Testing eleven moments of four fermion modes

The c are fermion operators, and n = c†c. Does any state have these means?
  (a) ⟨n₂⟩ = 0.5, ⟨n₃⟩ = 0.6, ⟨n₄⟩ = 0.6, ⟨n₁n₂⟩ = 0.3, ⟨n₁n₄⟩ = 0.05, ⟨n₂n₃⟩ = 0.15, ⟨c†₂c₃⟩ = 0, ⟨c†₂c₄⟩ = 0, ⟨n₁c†₂c₄⟩ = 0, ⟨n₂c†₁c₄⟩ = 0.3, ⟨c†₁c†₃c₄c₂⟩ = −0.45
  (b) ⟨n₂⟩ = 0.35, ⟨n₃⟩ = 0.95, ⟨n₄⟩ = 0.1, ⟨n₁n₂⟩ = 0.05, ⟨n₁n₄⟩ = 0.05, ⟨n₂n₃⟩ = 0.05, ⟨c†₂c₃⟩ = −0.1, ⟨c†₂c₄⟩ = 0.05, ⟨n₁c†₂c₄⟩ = −0.05, ⟨n₂c†₁c₄⟩ = −0.05, ⟨c†₁c†₃c₄c₂⟩ = 0.2
  (c) ⟨n₂⟩ = 0.7, ⟨n₃⟩ = 0.2, ⟨n₄⟩ = 0.84, ⟨n₁n₂⟩ = 0.1, ⟨n₁n₄⟩ = 0.06, ⟨n₂n₃⟩ = 0.16, ⟨c†₂c₃⟩ = −0.16, ⟨c†₂c₄⟩ = −0.22, ⟨n₁c†₂c₄⟩ = −0.2, ⟨n₂c†₁c₄⟩ = 0.2, ⟨c†₁c†₃c₄c₂⟩ = −0.1
  (d) ⟨n₂⟩ = 0.3, ⟨n₃⟩ = 0.45, ⟨n₄⟩ = 0.7, ⟨n₁n₂⟩ = 0.05, ⟨n₁n₄⟩ = 0.45, ⟨n₂n₃⟩ = 0.2, ⟨c†₂c₃⟩ = −0.15, ⟨c†₂c₄⟩ = −0.05, ⟨n₁c†₂c₄⟩ = 0.15, ⟨n₂c†₁c₄⟩ = 0.25, ⟨c†₁c†₃c₄c₂⟩ = 0.05

(a) For A = x₁·c†₁c₂ + x₂·c†₁c₄ + x₃·n₂ + x₄·c†₂c₃ with real x, every state has ⟨A†A⟩ = xᵀMx ≥ 0 (the G condition). Here Mᵢⱼ is the real part of ⟨Oᵢ†Oⱼ⟩, for the operators O in A. The given means are real, so the adjoint of each operator has the same mean:
  M₁₁ = ⟨n₂⟩ − ⟨n₁n₂⟩; M₁₂ = ⟨c†₂c₄⟩ − ⟨n₁c†₂c₄⟩; M₁₃ = 0; M₁₄ = 0
  M₂₂ = ⟨n₄⟩ − ⟨n₁n₄⟩; M₂₃ = ⟨n₂c†₁c₄⟩; M₂₄ = −⟨c†₁c†₃c₄c₂⟩
  M₃₃ = ⟨n₂⟩; M₃₄ = ⟨c†₂c₃⟩
  M₄₄ = ⟨n₃⟩ − ⟨n₂n₃⟩
With the given numbers, M = [[0.2, 0, 0, 0], [0, 0.55, 0.3, 0.45], [0, 0.3, 0.5, 0], [0, 0.45, 0, 0.45]]. No principal 2 × 2 minor is negative. Completing squares,
  20xᵀMx = 4x₁² + 9(x₂ + x₄)² + 2(x₂ + 3x₃)² − 8x₃².

The squared forms are independent, so a negative coefficient makes xᵀMx negative for some x, and no state has these means. For example, A = −n₂ + 2c†₁c₄ − 2c†₂c₃ demands ⟨n₂⟩ + 4⟨n₃⟩ + 4⟨n₄⟩ + 4⟨c†₂c₃⟩ − 4⟨n₁n₄⟩ − 4⟨n₂n₃⟩ − 4⟨n₂c†₁c₄⟩ + 8⟨c†₁c†₃c₄c₂⟩ ≥ 0, but 0.5 + 4·0.6 + 4·0.6 − 4·0.05 − 4·0.15 − 4·0.3 + 8·(−0.45) = −0.3.

(b) With the given numbers, M = [[0.3, 0.1, 0, 0], [0.1, 0.05, −0.05, −0.2], [0, −0.05, 0.35, −0.1], [0, −0.2, −0.1, 0.9]]. Completing squares,
  20xᵀMx = (2/3)(3x₁ + x₂)² + (1/3)(x₂ − 3x₃ − 12x₄)² + (2x₃ − 7x₄)² − 79x₄².

No state has these means: A = −n₂ + c†₁c₂ − 3c†₁c₄ − c†₂c₃ demands 2⟨n₂⟩ + ⟨n₃⟩ + 9⟨n₄⟩ + 2⟨c†₂c₃⟩ − 6⟨c†₂c₄⟩ − ⟨n₁n₂⟩ − 9⟨n₁n₄⟩ − ⟨n₂n₃⟩ + 6⟨n₁c†₂c₄⟩ + 6⟨n₂c†₁c₄⟩ − 6⟨c†₁c†₃c₄c₂⟩ ≥ 0, but 2·0.35 + 0.95 + 9·0.1 + 2·(−0.1) − 6·0.05 − 0.05 − 9·0.05 − 0.05 + 6·(−0.05) + 6·(−0.05) − 6·0.2 = −0.3.

(c) With the given numbers, M = [[0.6, −0.02, 0, 0], [−0.02, 0.78, 0.2, 0.1], [0, 0.2, 0.7, −0.16], [0, 0.1, −0.16, 0.04]]. Completing squares,
  50xᵀMx = (1/30)(30x₁ − x₂)² + (1/2)(5x₂ − 8x₃ + 2x₄)² + 3(10x₂ + x₃)² − (4103/15)x₂².

No state has these means: A = −n₂ + c†₁c₄ − 3c†₂c₃ demands ⟨n₂⟩ + 9⟨n₃⟩ + ⟨n₄⟩ + 6⟨c†₂c₃⟩ − ⟨n₁n₄⟩ − 9⟨n₂n₃⟩ − 2⟨n₂c†₁c₄⟩ + 6⟨c†₁c†₃c₄c₂⟩ ≥ 0, but 0.7 + 9·0.2 + 0.84 + 6·(−0.16) − 0.06 − 9·0.16 − 2·0.2 + 6·(−0.1) = −0.12.

(d) With the given numbers, M = [[0.25, −0.2, 0, 0], [−0.2, 0.25, 0.25, −0.05], [0, 0.25, 0.3, −0.15], [0, −0.05, −0.15, 0.25]]. Completing squares,
  20xᵀMx = (1/5)(5x₁ − 4x₂)² + (1/5)(−x₂ − 3x₃ + 5x₄)² + (1/10)(4x₂ + 11x₃)² − (79/10)x₃².

No state has these means: A = −n₂ + c†₁c₂ + c†₁c₄ demands 2⟨n₂⟩ + ⟨n₄⟩ + 2⟨c†₂c₄⟩ − ⟨n₁n₂⟩ − ⟨n₁n₄⟩ − 2⟨n₁c†₂c₄⟩ − 2⟨n₂c†₁c₄⟩ ≥ 0, but 2·0.3 + 0.7 + 2·(−0.05) − 0.05 − 0.45 − 2·0.15 − 2·0.25 = −0.1.